A four-state model of the N1–C2 π bond order in 1,4-azaborine, bounded by hand

1,4-Azaborine, C₄H₆BN, is the planar ring NH–CH–CH–BH–CH–CH, numbered 1 to 6 in that order. The ring atoms lie on a circle in the yz plane, with z pointing from its centre to N1 and numbers increasing from +z towards +y, and outside bonds are radial. Its bonds, and their symmetric copies, are N1–C2 = 1.36, C2–C3 = 1.37, C3–B4 = 1.53, N–H = 1.01, C–H = 1.09 and B–H = 1.19 Å. Take the Coulomb Hamiltonian Ĥ of 6 π electrons (36 more are frozen) in 6 orbitals: π₁² π₂² π₃² of Hartree–Fock (RHF) in cc-pVDZ, and the 3 virtual π combinations closest to the STO-3G space. A is the N1–C2 π bond order, ½(u†v + v†u) summed over spin, for their atomic p_x orbitals u and v, averaged over its C₂v images. Atomic orbitals are the valence STO-3G functions, projected on the active orbitals and Löwdin-orthogonalized.

Keep only the RHF determinant Φ and the normalized parts π₂² → π₅² of ĤΦ, π₃ → π₄ of AΦ and π₂ π₃ → π₄ π₅ of ĤΦ. In that order, rounding defines a finite model. With rows separated by semicolons, the energy above Φ's, in 0.01 Eh, is
H = [0, 8, 0, 7; 8, 75, 0, 4; 0, 0, 36, −1; 7, 4, −1, 79],
and A = 0.4752 + 0.01B, with
B = [0, 0, 20, 0; 0, 0, 0, 0; 20, 0, −10, 0; 0, 0, 0, −10].
Enclose ⟨B⟩ in the lowest eigenvector ψ of H, whose eigenvalue is E₀. Bounds are rounded outwards.

The bounds on s² and 2sΔ, and the second proof's energy U, are rounded up before they are used. Widths and the percentage come from the printed numbers.

Without its first row and column, H has Gershgorin discs that start at 75 − 4 = 71, 36 − 1 = 35 and 79 − 4 − 1 = 74. By interlacing, its second eigenvalue is at least β = 35. The discs of B give −30 ≤ B ≤ 20. A trial vector with mean energy U and variance σ² is within an angle of ψ whose sine s obeys s² ≤ σ²/(σ² + (β − U)²). If B has mean b and variance Δ² in it, splitting ψ along and across it gives b − 2sΔ − s²(b + 30) ≤ ⟨B⟩ ≤ b + 2sΔ + s²(20 − b).

Φ itself has U = b = 0, σ² = 8² + 7² = 113 and Δ² = 20² = 400. So s² ≤ 113/(113 + 35²) ≈ 0.0845, 2sΔ ≤ 11.7, and ⟨B⟩ lies in [−15, 14].

First-order perturbation theory gives (1, −8/75, 0/36, −7/79), and 20 times that rounds to v = (20, −2, 0, −2). Then v·v = 408, Hv = (−30, 2, 2, −26) and Bv = (0, 0, 400, 20), so U = −552/408 ≈ −1.35294, σ² = 1584/408 − U² ≈ 2.0519, b = −40/408 ≈ −0.098 and Δ² = 160400/408 − b² ≈ 393.1. So s² ≤ 2.0519/(2.0519 + 36.353²) ≈ 0.00156, 2sΔ ≤ 1.57, and ⟨B⟩ lies in [−1.8, 1.6].

Correcting each entry but the first by its residual over H_ii − U gives (20, −2 + 0.7/76.4, −2/37.4, −2 + 28.7/80.4), and 5 times that rounds to v = (100, −10, 0, −8). Then v·v = 10164, Hv = (−136, 18, 8, 28) and Bv = (0, 0, 2000, 80), so U = −14004/10164 ≈ −1.3778040, σ² = 19668/10164 − U² ≈ 0.036721, b = −640/10164 ≈ −0.063 and Δ² = 4006400/10164 − b² ≈ 394.2. So s² ≤ 0.036721/(0.036721 + 36.378²) ≈ 2.78×10⁻⁵, 2sΔ ≤ 0.210, and ⟨B⟩ lies in [−0.28, 0.15].

A second proof needs no gap. If H + λB − L is positive, its mean in ψ gives λ⟨B⟩ ≥ L − E₀ ≥ L − U, with U = −1.3778 from the last v. Each L is just under the lowest eigenvalue of H + λB, found numerically, at the best of 12 round λ of each sign. For λ = 0.01 and L = −1.38094 that matrix is [1.38094, 8, 0.2, 7; 8, 76.38094, 0, 4; 0.2, 0, 37.28094, −1; 7, 4, −1, 80.28094]. Eliminating from the last row up, exactly but shown rounded, leaves [0.770583, 7.651225, 0.287194; 7.651225, 76.18164, 0.049825; 0.287194, 0.049825, 37.268484], then [0.76837, 7.650841; 7.650841, 76.181573], and finally 0.76837 − 7.650841²/76.181573 ≈ 4×10⁻⁶. All pivots are positive, so ⟨B⟩ ≥ (−1.38094 + 1.3778)/0.01 = −0.314.

For λ = −0.01 and L = −1.37788 that matrix is [1.37788, 8, −0.2, 7; 8, 76.37788, 0, 4; −0.2, 0, 37.47788, −1; 7, 4, −1, 80.47788]. Eliminating from the last row up, exactly but shown rounded, leaves [0.769017, 7.652078, −0.11302; 7.652078, 76.179068, 0.049703; −0.11302, 0.049703, 37.465454], then [0.768676, 7.652228; 7.652228, 76.179002], and finally 0.768676 − 7.652228²/76.179002 ≈ 5×10⁻⁶. All pivots are positive, so ⟨B⟩ ≤ (−1.37788 + 1.3778)/(−0.01) = 0.008.

The second proof's interval is 1.3 times narrower than the first proof's best. Together they put ⟨B⟩ in [−0.28, 0.008], and this model's ⟨A⟩ in [0.4724, 0.47528]. Diagonalization (uncertified) gives E₀ = −1.37835, a second eigenvalue of 36.0 against β = 35, and ⟨B⟩ = −0.153, of whose size the width is 188%. With all ¹A₁ states of these orbitals, ⟨A⟩ would be 0.469; the bounds cover neither the truncation nor the rounding.